The dipole moment μ_z of OHCHCHBH₂ from density matrices under an energy cap

C₂H₅BO is the planar all-trans zigzag OH–CH–CH–BH₂, numbered 1 to 4 in that order. Its chain bonds lie in the yz plane at ±30° to +y, with the even atoms towards +z, and all its angles are 120°, with the zigzag continued by the H on O1. It has O1–C2 = 1.33, C2–C3 = 1.36, C3–B4 = 1.52, O–H = 0.97, C–H = 1.09 and B–H = 1.19 Å. Ĥ is the Coulomb Hamiltonian of 4 π electrons (26 more are frozen) in 4 orbitals: π₁² π₂² of Hartree–Fock (RHF) in cc-pVDZ, and the 2 virtual π combinations closest to the STO-3G space. Its rounded integrals define a finite-basis problem, not the continuum one. Energies are in mEh, with totals counted from E(RHF) = −178.169 Eh. The Fock levels are π₁ −596 (78% on O1), π₂ −349 (53% on C3), π₃ 182 (53% on B4) and π₄ 379 (40% on C3). Percentages are uncertified weights of orbitals on atoms and, below, of vectors in excitations i → a of the RHF determinant (only the largest are listed).

ψ is the lowest of 20 ¹A′ states (in Cs), and A is the dipole moment μ_z, Σqz over all charges q, about the centre of nuclear charge (in D). Operators are projected on these states. Enclose ⟨A⟩ in ψ by semidefinite programs over the 86 elements of the one- and two-electron density matrices, given the electron number N, the spin S and an upper bound U on the energy. Bounds are rounded outwards. Widths are taken from the printed bounds; other table entries, intermediate steps and diagnostics use unrounded values.

The one-electron matrix of A has the rounded eigenvalues −1.87, −1.5, 1.61, 1.83, and the frozen electrons add −2.06. Filling the unrounded ones from either end with 2 pairs gives A₋ = −8.8 ≤ A ≤ A₊ = 4.9. Shell by shell, RHF gives −2.056 (frozen electrons) + 2×1.150 (π₁) + 2×0.587 (π₂) ≈ 1.42. Every state has ⟨O†O⟩ ≥ 0 for O ~ aa (D), a†a† (Q) and a†a (G), and ⟨O†O + OO†⟩ ≥ 0 for aaa (T1) and a†aa (T2). For O ~ a†a that keep its spin and spatial symmetry, the eigenstate ψ also obeys 6 Brillouin equations ⟨[Ĥ, O]⟩ = 0 (B) and, being the lowest, stability, ⟨[O†, [Ĥ, O]]⟩ ≥ 0 (St). So ⟨A⟩ lies between the extremes of A over all density matrices that pass these tests and have ⟨Ĥ⟩ ≤ U; no gap is needed. With U = −21.58, from full CI, verified dual solutions give these intervals, whose widths are in units of 0.115, the distance from RHF's 1.416 to the uncertified true 1.301:
conditions | largest block | seconds | energy ≥ | ⟨A⟩ | width
D and occupations ≤ 2 | 10 | 0.056 | −701 | [−3.2, 4.9] | 70
DQ | 10 | 0.067 | −23.8 | [0.96, 1.56] | 5.2
DQG | 16 | 0.11 | −21.680 | [1.23, 1.37] | 1.2
DQG + B | 16 | 0.13 | −21.680 | [1.285, 1.312] | 0.23
DQG + T1 + T2 | 64 | 0.48 | −21.592 | [1.279, 1.322] | 0.37
DQG + T1 + T2 + B | 64 | 0.49 | −21.592 | [1.2962, 1.3053] | 0.079

B removes 81% of the DQG width. It cannot raise the energy bound, since the relaxed set is closed under orbital rotations. T1 and T2 take the distance from that bound to U from 0.1 to 0.012, for which a square-root law predicts a width of 0.14×√(0.012/0.1) ≈ 0.048; it is 0.043. Keeping occupations between 0 and 2, DQG + B gives [1.14, 1.34] without D, [1.18, 1.33] without Q and [1.17, 1.34] without G.

On states of this N and S, with the squares O†O sorted by O's spin, the DQG certificates read, with rounded multipliers, A − 1.23 ⪰ 0.311(U − Ĥ) + squares, whose mean in ψ includes 38% from triplet G, 27% from singlet G and 19% from singlet D; and 1.37 − A ⪰ 0.308(U − Ĥ) + squares, whose mean in ψ includes 34% from triplet G, 32% from singlet G and 18% from singlet D. DQG's extreme one-electron density matrices (uncertified) differ most in:
element | of A | at the minimum | in ψ | at the maximum
π₂–π₄ | 1.42 | −0.031 | −0.016 | −0.002
π₁–π₃ | 0.71 | −0.021 | −0.013 | −0.007
π₁–π₄ | 0.74 | −0.008 | −0.002 | 0.003
π₂ | 0.59 | 1.950 | 1.951 | 1.952
The minimum has |⟨[Ĥ, O]⟩| = 18 for the rotation of π₂ into π₄, and a violated doublet T2 condition, led by a†(π₂) a(π₁) a(π₃). The maximum has |⟨[Ĥ, O]⟩| = 18 for the rotation of π₂ into π₄, and a violated doublet T2 condition, led by a†(π₂) a(π₂) a(π₃).

Looser caps give these intervals, beside the extremes over genuine states under the same cap:
cap U | all ¹A′ states (uncertified) | DQG | DQG + B | DQG + B + St
none | – | [−8.8, 4.9] | [−7.0, 1.9] | [−3.9, 1.5]
0 (RHF) | [0.4, 2.2] | [0.3, 2.2] | [1.00, 1.44] | [1.00, 1.42]
−21.5 (CISD) | [1.24, 1.36] | [1.21, 1.39] | [1.280, 1.317] | [1.280, 1.317]
−21.58 (full CI) | [1.280, 1.322] | [1.23, 1.37] | [1.285, 1.312] | [1.285, 1.312]

Under the RHF, CISD and full CI caps, DQG + B gives a narrower interval than perfect knowledge of which density matrices belong to states would. With no cap, B and St leave 39% of DQG's interval, and B alone 65%. The RHF value, 1.41648, is first excluded by DQG, and DQG + T1 + T2 + B proves that correlation in this space lowers ⟨A⟩ by 0.1111 to 0.1203 D. ⟨A⟩ is positive, as DQ is the first to prove.